³²P in Elliott's model with spin–orbit coupling: Casimir bounds

³²P is modelled as seven protons and nine neutrons in the sd shell, a finite basis of six oscillator orbitals, outside ¹⁶O. In MeV,
H = −0.05 Q·Q − 0.5 Σl·s,
where Q = Σ √(16π/5) r²Y₂ is Elliott's quadrupole operator within the shell (oscillator length 1), and Σl·s is the spin–orbit coupling. Bound the ground-state energy E.

Bounds are rounded outwards (lower ones down, upper ones up). Gaps come from the printed numbers.

E is at least the sum of the terms' separate minima, which group theory bounds. Q·Q = 4C − 3L(L + 1) ≤ 4C, with the SU(3) Casimir C = λ² + μ² + λμ + 3λ + 3μ. The orbital symmetry is a Young diagram of 16 boxes, with at most four columns (for the four spin–isospin states), the first two holding at least 9. Its greatest C comes from giving its rows to orbitals (n_z, n_x, n_y) in an extreme order, with λ = Σ(n_z − n_x) and μ = Σ(n_x − n_y). For [4 4 4 3 1],
4·(2,0,0) + 4·(1,1,0) + 4·(0,2,0) + 3·(1,0,1) + (0,1,1) = (15, 13, 4), so (λ, μ) = (2, 9) and C = 136.
Another order gives 4·(2,0,0) + 4·(1,1,0) + 4·(1,0,1) + 3·(0,2,0) + (0,1,1) = (16, 11, 5), so (λ, μ) = (5, 6) and C = 124.
The best eight of the twelve diagrams are:
diagram | quanta | (λ, μ) | C | −0.2 C
[4 4 4 3 1] | (15, 13, 4) | (2, 9) | 136 | −27.2
[4 4 4 2 2] | 4·(2,0,0) + 4·(1,1,0) + 4·(0,2,0) + 2·(1,0,1) + 2·(0,1,1) = (14, 14, 4) | (0, 10) | 130 | −26
[4 4 3 3 2] | 4·(2,0,0) + 4·(1,1,0) + 3·(1,0,1) + 3·(0,2,0) + 2·(0,1,1) = (15, 12, 5) | (3, 7) | 109 | −21.8
[4 4 4 2 1 1] | 4·(2,0,0) + 4·(1,1,0) + 4·(0,2,0) + 2·(1,0,1) + (0,1,1) + (0,0,2) = (14, 13, 5) | (1, 8) | 100 | −20
[4 4 3 3 1 1] | 4·(2,0,0) + 4·(1,1,0) + 3·(1,0,1) + 3·(0,2,0) + (0,1,1) + (0,0,2) = (15, 11, 6) | (4, 5) | 88 | −17.6
[4 4 3 2 2 1] | 4·(2,0,0) + 4·(1,1,0) + 3·(0,2,0) + 2·(1,0,1) + 2·(0,1,1) + (0,0,2) = (14, 12, 6) | (2, 6) | 76 | −15.2
[4 3 3 3 3] | 4·(2,0,0) + 3·(1,1,0) + 3·(1,0,1) + 3·(0,2,0) + 3·(0,1,1) = (14, 12, 6) | (2, 6) | 76 | −15.2
[4 3 3 3 2 1] | 4·(2,0,0) + 3·(1,1,0) + 3·(1,0,1) + 3·(0,2,0) + 2·(0,1,1) + (0,0,2) = (14, 11, 7) | (3, 4) | 58 | −11.6

Next, l·s is 1 in d5/2, 0 in s1/2 and −3/2 in d3/2. Filling in that order with protons and with neutrons, Σl·s ≤ [6·1 + 1·0] + [6·1 + 2·0 + 1·(−3/2)] = 21/2. Together, E ≥ −27.2 − 0.5·(21/2) = −32.45 MeV.

The density-matrix conditions DQG (⟨O†O⟩ ≥ 0 for O quadratic in the nucleon operators) and T1, T2 (⟨O†O + OO†⟩ ≥ 0 for cubic O), averaged over isospin with ⟨T²⟩ ≥ 2, treat the terms together. The caps Q·Q ≤ 544 and Σl·s ≤ 21/2 can be added to them. Gaps to the best upper bound are shares of the quadrupole energy's cap, 27.2 MeV, and the relaxations' means are uncertified.
method | bound | gap | ⟨Q·Q⟩ | ⟨Σl·s⟩ | time
separate minima | ≥ −32.45 | 19% | – | – | –
DQG | ≥ −35.84 | 31% | 707.88 | 0.88 | 80 ms
DQG, caps | ≥ −29.91 | 9.5% | 544.00 | 5.42 | 90 ms
DQG, T1, T2 | ≥ −31.03 | 14% | 612.45 | 0.80 | 0.8 s
DQG, T1, T2, caps | ≥ −29.27 | 7.2% | 544.00 | 4.13 | 0.8 s
Hartree–Fock | ≤ −24.36 | – | 472.52 | 1.49 | 0.6 s
diagonalization | ≤ −27.32 | – | 531.61 | 1.48 | 5 s

The DQG optimum exceeds Q·Q's cap by 163.88. Adding one cap alone raises its bound to −29.91 for Q·Q, and the other changes nothing to these digits. With T1 and T2, the optimum exceeds Q·Q's cap by 68.45. Bounding only the mean of T² admits states of lower isospin, for which these caps needn't hold. In the best trial state, the terms fall short of their caps by 0.05·(544 − 531.61) ≈ 0.62 MeV (Q·Q) and 0.5·(10.5 − 1.48) ≈ 4.51 MeV (Σl·s). In all, −29.27 ≤ E ≤ −27.32 MeV, with the lower bound from the row for DQG, T1, T2 and caps, whose own certificate isn't printed. Since no other term can pass its cap, the ground state has ⟨Q·Q⟩ ≥ (27.32 − 0.5·(21/2))/0.05 ≥ 441.